Josephson array at offset charge 1/4 on the hexagonal close-packed lattice: moment bootstrap

On the infinite hexagonal close-packed lattice, each site has a phase θ and an integer charge n = −i∂/∂θ. A site has 6 in-plane bonds and 6 interlayer bonds. With ν = n − 1/4 and θ_ij = θ_i − θ_j,
H = ½ Σ ν_i² − 0.02 Σ_in-plane cos θ_ij − 0.04 Σ_interlayer cos θ_ij.
Bound the ground-state energy per site, e.

Bounds and proved ranges are rounded outwards (lower ends down, upper ends up). Gaps come from the rounded bounds.

A first lower bound is an uncertainty relation. Let C + iS = 0.02 Σ_in-plane exp i(θ − θ_j) + 0.04 Σ_interlayer exp i(θ − θ_j) around a site, so that C² + S² ≤ 0.1296. For A = ν − i(0.8)S, A†A ≥ 0 reads ν² ≥ 0.8C − 0.64S². A site's energy is at least ½ν² − ½C ≥ 0.32C² − 0.1C − 0.041472, so e ≥ −0.050. Using instead ν² ≥ 1/16 and C ≤ 0.36 gives −0.14875.

Trial states give the upper bounds 1/32 from mean-field theory, which has n = 0; 0.03038 from a product of clusters of 4 sites. A pair gas starts from n = 0 everywhere, with energy 0.03125. Exciting a bond to the normalized first-order correction to its two sites costs Δ = 1, with matrix element τ = 0.01√2 and 0.02√2 on in-plane and interlayer bonds. Let ψ be the square root of a distribution that excites disjoint bonds with weight y² each, y = 0.014 and 0.028. As ψ ≥ 0 and no off-diagonal element of H is positive, other hops can be dropped, and a bond that is excited with probability w adds at most w(Δ − 2τ/y). The monomer–dimer recursion gives w ≥ 0.0001937 and 0.0007755. With 3 and 3 bonds per site that adds at most −0.00296, so e ≤ 0.02829.

The bootstrap works with the moments of a large periodic lattice's ground state, which stays a ground state when averaged over the space group, complex conjugation and the global phase. Let 1 be a neighbour of site 0 across an in-plane bond and 2 be a neighbour across an interlayer bond, with a prime for another such neighbour, and average over the choices. Products are Weyl-ordered. Then
e = ½⟨ν²⟩ − 0.06⟨cos(θ₀ − θ₁)⟩ − 0.12⟨cos(θ₀ − θ₂)⟩.
Minimizing this under constraints that the ground state obeys gives a lower bound. For any operators O, the matrix ⟨O†O′⟩ is positive (positivity), and ⟨[H, O]⟩ = 0 (stationarity). As no O can lower the energy, the matrix G(O, O′) = ½⟨O†[H, O′] + O′†[H, O]⟩ is positive too (stability). For example,
⟨[H, ν₀ exp i(θ₀ − θ₁)]⟩ = −0.01 − 0.05⟨cos(θ₁ − θ₁′)⟩ − 0.12⟨cos(θ₁ − θ₂)⟩ − ⟨ν₀ν₁ cos(θ₀ − θ₁)⟩ + ⟨ν₀² cos(θ₀ − θ₁)⟩ + 0.01⟨cos(2θ₀ − 2θ₁)⟩ + 0.05⟨cos(2θ₀ − θ₁ − θ₁′)⟩ + 0.12⟨cos(2θ₀ − θ₁ − θ₂)⟩ = 0
⟨[H, ν₀ exp i(θ₀ − θ₂)]⟩ = −0.02 − 0.06⟨cos(θ₁ − θ₂)⟩ − 0.1⟨cos(θ₂ − θ₂′)⟩ − ⟨ν₀ν₂ cos(θ₀ − θ₂)⟩ + ⟨ν₀² cos(θ₀ − θ₂)⟩ + 0.02⟨cos(2θ₀ − 2θ₂)⟩ + 0.06⟨cos(2θ₀ − θ₁ − θ₂)⟩ + 0.1⟨cos(2θ₀ − θ₂ − θ₂′)⟩ = 0
G(exp(iθ), exp(iθ)) = 1/2 + ⟨ν⟩
G(exp(−iθ), exp(−iθ)) = 1/2 − ⟨ν⟩
G(exp i(θ₀ − θ₁), exp i(θ₀ − θ₁)) = 1

The first rung is positivity for the operators 1, ν₀, and ν_j and exp ±iθ_0j for the 12 neighbours j of site 0. Later rungs add stationarity and stability, which grow with the moments in use, and these groups of operators (not counting any that the first rung has):
phases (13 operators): exp iθ within one step
doubles (24 operators): exp 2iθ_ij on bonds at site 0
kicks (148 operators): exp iθ_i times 1, ν_i, ν_j or exp iθ_ij, and adjoints, on the same bonds
currents (48 operators): ν_i exp ±iθ_ij there
integers: ⟨O†N(N − 1)O′⟩ is positive for phase factors O, as N = n₀ or n₀ + n_j is a whole number
Each dual certificate is checked in interval arithmetic. Its residual is controlled by a priori bounds from ⟨ν²⟩ ≤ 0.43, which holds because e is at most the energy of n = 0.

Each row keeps the earlier constraints. Where there was a choice, the first column shows the gap that each candidate would leave, and the best was taken. Gaps to 0.02829 are relative to the best trial state's gain over the state n = 0, which is 1/32 − 0.02829 = 0.00296.
gap if added | added | moments | largest matrix | e ≥ | gap | seconds (other candidates excluded)
– | first rung | 45 | 38 | −0.02327 | 1742% | 0.03
phases 1742%, doubles 1590%, kicks 1160%, currents 1164%, integers 932%, stationarity 1742%, stability 1742% | integers | 485 | 38 | 0.00071 | 932% | 0.2
phases 821%, doubles 821%, kicks 187%, currents 168%, stationarity 707%, stability 932% | currents | 510 | 86 | 0.02331 | 168% | 0.4
phases 161%, doubles 160%, kicks 158%, stationarity 152%, stability 168% | stationarity | 510 | 86 | 0.02379 | 152% | 0.5
phases 147%, doubles 137%, kicks 140%, stability 152% | doubles | 614 | 110 | 0.02423 | 137% | 0.7
phases 135%, kicks 135%, stability 137% | phases | 614 | 110 | 0.02430 | 135% | 0.7
kicks 135%, stability 132% | stability | 658 | 110 | 0.02439 | 132% | 0.8
– | kicks | 658 | 110 | 0.02440 | 131% | 2
The last rung has 39 stationarity equations. Its gap is 1139% without integers, 157% without currents, 150% without stationarity, 135% without doubles, 135% without stability, 132% without kicks and still 131% without phases.

Some optimal moments of the first and last rungs follow. They are uncertified, and quantities at an optimum use their unrounded values. Extremizing a moment on the last rung, with the energy held below the best trial state's, proves a range for it. A dash marks a first-rung moment that isn't in e.
moment | first rung | last rung | proved range
⟨ν⟩ | – | −0.22 | −0.26 to −0.12
⟨ν²⟩ | 0.050 | 0.105 | 0.066 to 0.160
⟨cos(θ₀ − θ₁)⟩ | 0.26 | 0.14 | 0.006 to 0.29
⟨cos(θ₀ − θ₂)⟩ | 0.27 | 0.16 | 0.03 to 0.30
⟨ν₀ν₁⟩ | – | 0.041 | −0.008 to 0.073
⟨cos(2θ₀ − 2θ₁)⟩ | – | −0.004 | −0.037 to 0.036
The bounds leave open whether the mean charge ⟨n⟩ = ⟨ν⟩ + 1/4 is exactly 0. In all, 0.02440 ≤ e ≤ 0.02829. Fitted to the last rung's moments, the operator A ≈ ν₀ + 0.22 − 0.044i Σ_in-plane sin θ_0j − 0.062i Σ_interlayer sin θ_0j + 0.0025i Σ_in-plane sin 2θ_0j − 0.0006i Σ_interlayer sin 2θ_0j has ⟨A†A⟩ = 0.0081 before rounding, against 0.10 for its first term alone, so its square is a nearly tight constraint.

With integers, currents, stationarity, doubles and phases added, at other Josephson couplings:
factor | e ≥ | trial state's e | ⟨ν⟩
1/4 | 0.031039 | 0.031063 | −0.25010 to −0.24986
1/2 | 0.03027 | 0.03051 | −0.2509 to −0.2479
2 | −0.036 | −0.010 | −0.27 to 0.17
4 | −0.223 | −0.189 | −0.27 to 0.26